Ground-state bootstrap of a circuit of five Josephson junctions on three islands

Superconducting islands 1, 2 and 3 and the ground, 0, are joined by the junctions 1–0, 1–2 (flux phase π/2), 2–0, 2–3 (flux phase π/2) and 3–0. A junction of the default area, 1, has capacitance C and Josephson energy 4, in units of e²/2C. A further capacitance 2C joins each of 1–0, 2–0 and 3–0. H = 4nᵀc⁻¹n + V, where c is the capacitance matrix in units of C, nⱼ = −i ∂/∂φⱼ counts Cooper pairs, with no cut-off, and
  V = −4 cos φ₁ − 4 cos φ₂ − 4 cos φ₃ + 4 sin(φ₁ − φ₂) + 4 sin(φ₂ − φ₃).
Bound the ground energy E₀ on both sides.

Bounds, including derived ones, are rounded outwards (lower ones down, upper ones up). Gaps and growth factors come from the printed numbers.

Here c = [4, −1, 0; −1, 5, −1; 0, −1, 4], so the charging energy is (19n₁² + 8n₁n₂ + 2n₁n₃ + 16n₂² + 8n₂n₃ + 19n₃²)/18. The ground state is invariant under (φ₁, φ₂, φ₃) → (−φ₃, −φ₂, −φ₁). For an angle θ, write i[H, θ] = 2κm with [θ, m] = i, and V′ = i[m, V]. The stationarity of m sin tθ is the recursion 2κt⟨m cos tθ m⟩ = ⟨V′ sin tθ⟩ − ½κt³⟨cos tθ⟩. For instance, at t = 1:
  θ = φ₁: κ = 19/18, m = (19n₁ + 4n₂ + n₃)/19, V′ = (76 sin φ₁ + 16 sin φ₂ + 4 sin φ₃ + 60 cos(φ₁ − φ₂) + 12 cos(φ₂ − φ₃))/19
    ⟨m cos θ m⟩ = (1368 − 361⟨cos φ₁⟩ + 1080⟨sin φ₂⟩ − 1368⟨cos 2φ₁⟩ − 288⟨cos(φ₁ + φ₂)⟩ − 72⟨cos(φ₁ + φ₃)⟩ + 72⟨cos(φ₁ − φ₃)⟩ + 288⟨cos(φ₁ − φ₂)⟩ + 1080⟨sin(2φ₁ − φ₂)⟩ + 216⟨sin(φ₁ + φ₂ − φ₃)⟩ + 216⟨sin(φ₁ − φ₂ + φ₃)⟩)/1444
  θ = φ₁ − φ₂: κ = 1.5, m = (5n₁ − 4n₂ − n₃)/9, V′ = (20 sin φ₁ − 16 sin φ₂ − 4 sin φ₃ + 36 cos(φ₁ − φ₂) − 12 cos(φ₂ − φ₃))/9
    ⟨m cos θ m⟩ = (32⟨cos φ₁⟩ + 40⟨cos φ₂⟩ − 24⟨sin(φ₁ − φ₃)⟩ − 27⟨cos(φ₁ − φ₂)⟩ − 40⟨cos(2φ₁ − φ₂)⟩ + 8⟨cos(φ₁ − φ₂ + φ₃)⟩ − 8⟨cos(φ₁ − φ₂ − φ₃)⟩ − 32⟨cos(φ₁ − 2φ₂)⟩ + 72⟨sin(2φ₁ − 2φ₂)⟩ − 24⟨sin(φ₁ − 2φ₂ + φ₃)⟩)/108

For a real periodic F, H is the local energy ε = (H exp F)/exp F plus a positive form in the operators ∂ⱼ − ∂ⱼF. Take
  F = 0.9 cos φ₁ + 0.8 cos φ₂ + 0.9 cos φ₃ − 0.8 sin(φ₁ − φ₂) − 0.8 sin(φ₂ − φ₃)
  ∂₁F = −0.9 sin φ₁ − 0.8 cos(φ₁ − φ₂)
  ∂₂F = −0.8 sin φ₂ + 0.8 cos(φ₁ − φ₂) − 0.8 cos(φ₂ − φ₃)
  ∂₃F = −0.9 sin φ₃ + 0.8 cos(φ₂ − φ₃)
  ε = (−7558 − 10980 cos φ₁ + 1536 sin φ₁ − 11840 cos φ₂ − 10980 cos φ₃ − 1536 sin φ₃ + 1539 cos 2φ₁ + 576 cos(φ₁ + φ₂) + 162 cos(φ₁ + φ₃) + 990 cos(φ₁ − φ₃) − 576 cos(φ₁ − φ₂) + 10080 sin(φ₁ − φ₂) + 1024 cos 2φ₂ + 576 cos(φ₂ + φ₃) − 576 cos(φ₂ − φ₃) + 10080 sin(φ₂ − φ₃) + 1539 cos 2φ₃ − 2160 sin(2φ₁ − φ₂) − 432 sin(φ₁ + φ₂ − φ₃) − 432 sin(φ₁ − φ₂ − φ₃) − 1536 sin(φ₁ − 2φ₂) − 1536 sin(2φ₂ − φ₃) − 2160 sin(φ₂ − 2φ₃) − 1728 cos(2φ₁ − 2φ₂) + 1152 cos(φ₁ − 2φ₂ + φ₃) − 1728 cos(2φ₂ − 2φ₃))/3600
A sum of squares proves ε ≥ −11.6, so E₀ ≥ −11.6.

At level L, an operator O combines products of up to L of V's exponentials, and of up to L − 1 with one nⱼ. Every state has ⟨O†O⟩ ≥ 0, and the ground state is stationary and has ⟨O†[H, O]⟩ ≥ 0 too. The least and greatest ⟨H⟩ that they allow bound E₀, by exactly checked semidefinite duals. The gap is from the lower bound to the best trial energy, relative to the zero-point energy, E₀ − min V ≈ 4.90.

L | operators | lower, from ⟨O†O⟩ alone | lower | upper | gap | seconds
1 | 14 | −10.76 | −10.71 | none | 0.060 | 0.1
2 | 78 | −10.4280 | −10.4203 | −8.75 | 4.3×10⁻⁴ | 13

Trial states give E₀ ≤ −10.09 (a product state) and E₀ ≤ −10.4182 (all |nⱼ| ≤ 9). With constraints left out at level 2:

restriction | lower | distance from the best trial energy grows by
⟨O†[H, O]⟩ ≥ 0 only at level 1, stationarity kept | −10.4266 | ×4.0
no product of two exponentials | −10.436 | ×8.5
no new operator uses φ₁ − φ₂ or φ₂ − φ₃ | −10.4250 | ×3.2

The constraints bound other means too. The last two columns are uncertified.

mean of | certified at level 2, with ⟨H⟩ ≤ the trial energy | an optimum of ⟨O†O⟩ ≥ 0 at level 1 | product state
cos φ₁ | [0.60007, 0.60088] | 0.60 | 0.63
sin(φ₁ − φ₂) | [−0.55644, −0.55568] | −0.56 | −0.49
cos φ₂ | [0.8684, 0.8696] | 0.87 | 0.89
n₁² | [0.7439, 0.7490] | 0.63 | 0.73

O = −0.8 cos φ₁ − 0.4 sin φ₁ − sin φ₂ + 0.8 cos φ₃ − 0.4 sin φ₃ − 0.1 cos(φ₁ − φ₂) − 0.2 sin(φ₁ − φ₂) + 0.1 cos(φ₂ − φ₃) + 0.2 sin(φ₂ − φ₃) has zero mean, ⟨O[H, O]⟩ ≤ 2.497 and ⟨O²⟩ ≥ 0.911, so E₁ − E₀ ≤ 2.741 (diagonalization gives 2.605). With a flux phase of 0 on junction 2–3 instead, level 2 and a trial state put E₀ in [−12.7752, −12.7734], lower by at least 2.35. With a flux phase of π on junction 2–3 instead, level 2 and a trial state put E₀ in [−9.1461, −9.1436], higher by at least 1.27. The harmonic approximation min V + ½Σω, with min V ≈ −15.314 and ω ≈ 2.91, 3.36, 4.03, gives −10.164, which is provably too high.